Temple and Schur bounds for V₄ as a triangle with a dangling site

All 4 sites are V⁴⁺ (s = 1/2). H = Σ J Sᵢ·Sⱼ over 4 bonds (model values, cm⁻¹):
J = 200 on 1–2, 2–3
J = 25 on 3–4
J = 18 on 1–3
Bound E(S), the lowest energy of total spin S, and find the ground state's spin.

Bounds are rounded outwards (lower ones down, upper ones up), and the squared elements w and the terms of Schur's sum are rounded up. Errors and differences come from the printed numbers.

With S(…) summing spins, H is H₀ = 18 S₁·S₃ + 200 S(1,3)·S₂ plus V = 25 S₃·S₄. If S(1,3) and S(1,2,3) have spins a and b, H₀ has Kambe's levels ε = −91 a(a+1) + 100 b(b+1) − 88.5. Also 25 S₃·S₄ ≥ −25×(1/2)×(1/2 + 1) = −18.75.

By Weyl, a sector's nth level is at least its nth ε − 18.75; ρ is this bound for n = 2. Its first Kambe state has ⟨H⟩ = η ≥ E, where each bond of V adds J × projection factors × the dot product of the groups it joins. V's squared elements w to other states follow from 6j symbols, and only nonzero ones are listed. Temple gives E ≥ η − Σw/(ρ − η) if η < ρ. The Schur complement gives E ≥ L if L < ρ and Σ w/(ε − 18.75 − L) ≤ η − L.

S = 1, 3 multiplets: (a, b) = (1, 1/2) at ε = −195.5, (0, 1/2) at −13.5, (1, 3/2) at 104.5.
  η = −195.5 + 25×(2/3)×(1/4) = −574/3, between −191.333334 and −191.333333, and ρ = −32.25.
  To (0, 1/2) at −13.5: w = 25²×1/48 < 13.0209
  To (1, 3/2) at 104.5: w = 25²×1/18 < 34.7223
  Temple: E ≥ −191.333334 − 47.7432/159.083333 ≥ −191.634.
  Schur: L = −191.5403 works, as 13.0209/159.2903 + 34.7223/277.2903 ≤ 0.081744 + 0.125221 = 0.206965 ≤ 0.206966.

S = 0, 2 multiplets: (a, b) = (1, 1/2) at ε = −195.5, (0, 1/2) at −13.5.
  η = −195.5 + 25×(2/3)×(−3/4) = −208, and ρ = −32.25.
  To (0, 1/2) at −13.5: w = 25²×3/16 < 117.2
  Temple: E ≥ −208 − 117.2/175.75 ≥ −208.667.
  Schur: L = −208.665 works, as 117.2/176.415 ≤ 0.6644 ≤ 0.665.

Diagonalization certifies −191.5370 ≤ E(1) ≤ −191.5369. Errors from that upper end, relative to η − E ≈ −191.333333 + 191.5369 = 0.203567, with Schur and Ritz keeping the lowest Kambe states exactly:
  Weyl: ≥ −214.25 (11158%)
  Temple: ≥ −191.634 (48%)
  1 state: ≥ −191.5403 (1.7%), ≤ −191.333333 (100%)
  2 states: ≥ −191.5410 (2.0%), ≤ −191.406 (64%)
Schur's bound holds at every size, but need not rise with it.
With the true second level, about −14.363, in place of ρ, Temple's formula would give −191.333333 − 47.7432/176.970333 ≈ −191.603, an error of 32%.

For other spins Weyl gives E(2) ≥ 85.75 from (1, 3/2). So S = 0 is lowest, by between −191.537 + 208 = 16.463 and −191.5369 + 208.665 = 17.1281 cm⁻¹.